An electron around a charged core in a spherical shell with a Neumann wall: local-energy bounds

In effective atomic units, H = −½∇² − 1/r acts in the 3D continuum region 0.5 < r < 2, with ∂ψ/∂r = 0 at r = 0.5 and ψ = 0 at r = 2. Bound E, the lowest level with ℓ = 0, from both sides. Levels are counted within that sector.

Bounds, including intermediate ones, are rounded outwards (lower ones down, upper ones up). Gaps and shortfalls come from the printed numbers.

Since −1/r ≥ −2, and the lowest level without it is at least 1.34, E ≥ −0.6600.

Put r = 0.5 + 1.5x and write the radial function as f(x)/r. On 0 < x < 1,
  Hf = [−(2 + 6x)f″ − 18f]/(9 + 27x).
The boundary conditions are f′(0) = 3f(0) and f(1) = 0. If f > 0 inside, E lies between the extremes of the local energy e = Hf/f (Barta). For e to stay finite, f needs f″(1) = 0.

Degree 3 allows:
  f = (1 − x)(1 + 4x − 2x²) = 1 + 3x − 6x² + 2x³,
  f′ = 3 − 12x + 6x²,
  f″ = −12 + 12x,
  (9 + 27x)·Hf = 6 − 6x + 36x² − 36x³,
  e = (2 + 12x²)/(3 + 21x + 30x² − 18x³).
Expand both polynomials in x^j(1 − x)^(3 − j):
j | numerator | denominator | ratio
0 | 2 | 3 | 0.667
1 | 6 | 30 | 0.200
2 | 18 | 81 | 0.222
3 | 14 | 36 | 0.389
The denominators are positive, so f has no other zero and e is a weighted mean of the ratios. Rows 1 and 0 prove 0.200 ≤ E ≤ 0.667.

Degree 9 does better:
  f = (1 − x)(15 + 60x − 18x² − 28x³ + 33x⁴ − 30x⁵ + 22x⁶ − 10x⁷ + 2x⁸) = 15 + 45x − 78x² − 10x³ + 61x⁴ − 63x⁵ + 52x⁶ − 32x⁷ + 12x⁸ − 2x⁹,
  f′ = 45 − 156x − 30x² + 244x³ − 315x⁴ + 312x⁵ − 224x⁶ + 96x⁷ − 18x⁸,
  f″ = −156 − 60x + 732x² − 1260x³ + 1560x⁴ − 1344x⁵ + 672x⁶ − 144x⁷,
  (9 + 27x)·Hf = 42 + 246x + 300x² − 1692x³ + 3342x⁴ − 5538x⁵ + 5784x⁶ − 3168x⁷ + 648x⁸ + 36x⁹,
  e = (14 + 96x + 196x² − 368x³ + 746x⁴ − 1100x⁵ + 828x⁶ − 228x⁷ − 12x⁸)/(45 + 315x + 486x² − 246x³ − 153x⁴ + 207x⁵ − 204x⁶ + 168x⁷ − 84x⁸ + 18x⁹).
Expand both polynomials in x^j(1 − x)^(9 − j):
j | numerator | denominator | ratio
0 | 14 | 45 | 0.3111
1 | 222 | 720 | 0.3083
2 | 1468 | 4626 | 0.3173
3 | 4868 | 15756 | 0.3090
4 | 9794 | 31887 | 0.3071
5 | 12454 | 40482 | 0.3076
6 | 9940 | 32604 | 0.3049
7 | 4904 | 16224 | 0.3023
8 | 1404 | 4554 | 0.3083
9 | 172 | 552 | 0.3116
Rows 7 and 2, rounded outwards, prove 0.3022 ≤ E ≤ 0.3174. Subdivision sharpens that to 0.3056 ≤ E ≤ 0.3116, with e least near x = 0.68.

The next level in the sector is Δ ≈ 4.77 higher. Polynomials fitted to flatten e about a numerical solution's energy, checked exactly, give:
degree | lower | upper | gap/Δ | seconds
5 | 0.284 | 0.338 | 0.011 | 0.008
7 | 0.3063 | 0.3115 | 0.0011 | 0.01
9 | 0.30855 | 0.30910 | 1.2e-4 | 0.01
11 | 0.308792 | 0.308852 | 1.3e-5 | 0.02
14 | 0.3088206 | 0.3088228 | 4.6e-7 | 0.02

At E ≈ 0.3088 the eigenfunction's series begins 1 + 3x − 5.19x² − 0.695x³ + 4.50x⁴ − 6.65x⁵, and f/15 begins 1 + 3x − 5.2x² − 0.667x³ + 4.07x⁴ − 4.2x⁵. The printed f of degree 9 has ⟨r⟩ ≈ 1.044, against 1.044 for the eigenfunction (both uncertified). Its bounds are 0.0013 Δ apart, while its mean energy is only 1.7e-7 Δ above E (from unrounded values). The comparison bound falls short of the best upper bound by 0.20 Δ (potential's minimum).

The sector's lowest level of H + gr² is concave in g, with slope ⟨r²⟩. Local-energy bounds put it above 0.320671 at g = 0.01, above 0.296952 at g = −0.01 and below 0.308822 at g = 0. The two chords give 1.1849 ≤ ⟨r²⟩ ≤ 1.1870.